Bottom of the lowest band, from local energies, in a hexagonal lattice with space group P3m1

A particle in the infinite continuum has H = −∇² + V, where

V = 0.8 C₁ − 0.2 C₂
C₁ = cos z
C₂ = sin(x + z) − sin(y − z) − sin(x − y − z)

The coordinates are the phases bᵢ·r of the cell's reciprocal basis, so ∇² = ∂x² + ∂x∂y + ∂y² + 0.5∂z², with energies in units of ħ²b₁²/2m. Reciprocal vectors G = (h, j, l) have integer entries, and |G|² = h² + hj + j² + 0.5l². Bound the least energy E₀, which is measured from V's mean.

Bounds are rounded outwards (lower ones down, upper ones up). Percentages come from the printed numbers.

Term by term V ≥ −(0.8×1 + 0.2×3) = −1.4, and subdividing the cell proves V ≥ v = −1.36. To improve on E₀ ≥ −1.36, write H = (∇ + ∇S)†·(∇ + ∇S) + ε, with S real and periodic. Here ε = V + ∇²S − |∇S|² is the local energy of exp(−S). The first term is nonnegative and annihilates exp(−S), so min ε ≤ E₀ ≤ max ε (Barta).

Build S from C₁ and C₂. Each symmetrized wave C below has −∇²C = tC, so its coefficient in ∇Cᵢ·∇Cⱼ is that in CᵢCⱼ times (tᵢ + tⱼ − t)/2.

wave | t | size at most
C₁ | 0.5 | 1
C₂ | 1.5 | 3
C₃ = sin x − sin y − sin(x − y) | 1 | 3
C₄ = cos 2z | 2 | 1
C₅ = cos(2x − y) + cos(x − 2y) + cos(x + y) | 3 | 3
C₆ = sin(x + 2z) − sin(y − 2z) − sin(x − y − 2z) | 3 | 3
C₇ = cos(x − 2z) + cos(y + 2z) + cos(x − y + 2z) | 3 | 3
C₈ = cos(2x + 2z) + cos(2y − 2z) + cos(2x − 2y − 2z) | 6 | 3

C₁² = 1/2 + (1/2) C₄, so |∇C₁|² = 1/4 − (1/4) C₄
C₁C₂ = (1/2) C₃ + (1/2) C₆, so ∇C₁·∇C₂ = (1/4) C₃ − (1/4) C₆
C₂² = 3/2 + C₅ − C₇ − (1/2) C₈, so |∇C₂|² = 9/4 + (3/4) C₈

For S = s₁C₁ + s₂C₂, ε has mean −0.25 s₁² − 2.25 s₂², and its terms include C₁ times 0.8 − 0.5 s₁ and C₂ times −0.2 − 1.5 s₂.

The coefficients 1.6 and −2/15 would make ∇²S cancel V. Tuned for a term-by-term estimate, S = 0.11 C₁ − 0.13 C₂ gives
ε = −0.04105 + 0.745 C₁ − 0.005 C₂ + 0.00715 C₃ + 0.003025 C₄ − 0.00715 C₆ − 0.012675 C₈.
The waves add up to at most 0.8440 in size, so E₀ ≥ −0.886.

Tuned for the true minimum, S = 0.69 C₁ − 0.093 C₂ gives
ε = −0.13848525 + 0.455 C₁ − 0.0605 C₂ + 0.032085 C₃ + 0.119025 C₄ − 0.032085 C₆ − 0.00648675 C₈.
Subdivision proves −0.661 ≤ ε ≤ 0.62 everywhere.

Since min ε is concave in S, it can be maximized numerically, and then proved by subdivision. The listed waves join S in order of their terms' sizes in the last ε above. The shortfall is measured from the upper end of −0.43470 ≤ E₀ ≤ −0.43469, which Ritz's method and a Schur complement give in 747 fully symmetric functions (the ground state is positive, so it has that symmetry).

waves in S | rounded coefficients of C₁, C₂ | E₀ ≥ | relative shortfall | time
C₁ and C₂ | 0.68, −0.092 | −0.661 | 52% | 41 ms
+ C₃, C₄ | 0.86, −0.090 | −0.520 | 20% | 0.1 s
+ C₅, C₆, C₇, C₈ | 0.95, −0.11 | −0.477 | 9.7% | 0.7 s
+ 8 more from the previous row's ε | 1.1, −0.11 | −0.451 | 3.8% | 3.3 s
+ 16 more from the previous row's ε | 1.1, −0.11 | −0.4429 | 1.9% | 0.9 s

Add one wave to C₁ and C₂ and optimize again. C₃ with a rounded coefficient of 0.065 gives E₀ ≥ −0.530 (removing 58% of the shortfall), C₄ with 0.078 gives −0.608 (23%), C₅ with −0.0089 gives −0.590 (31%), C₆ with −0.020 gives −0.564 (43%), C₇ with −0.0079 gives −0.595 (29%) and C₈ with −0.0046 gives −0.602 (26%).

Second-order perturbation theory gives −0.8²×(1/2)/0.5 − 0.2²×(3/2)/1.5 ≈ −0.6800, which is provably too low, by about 56% of |E₀|.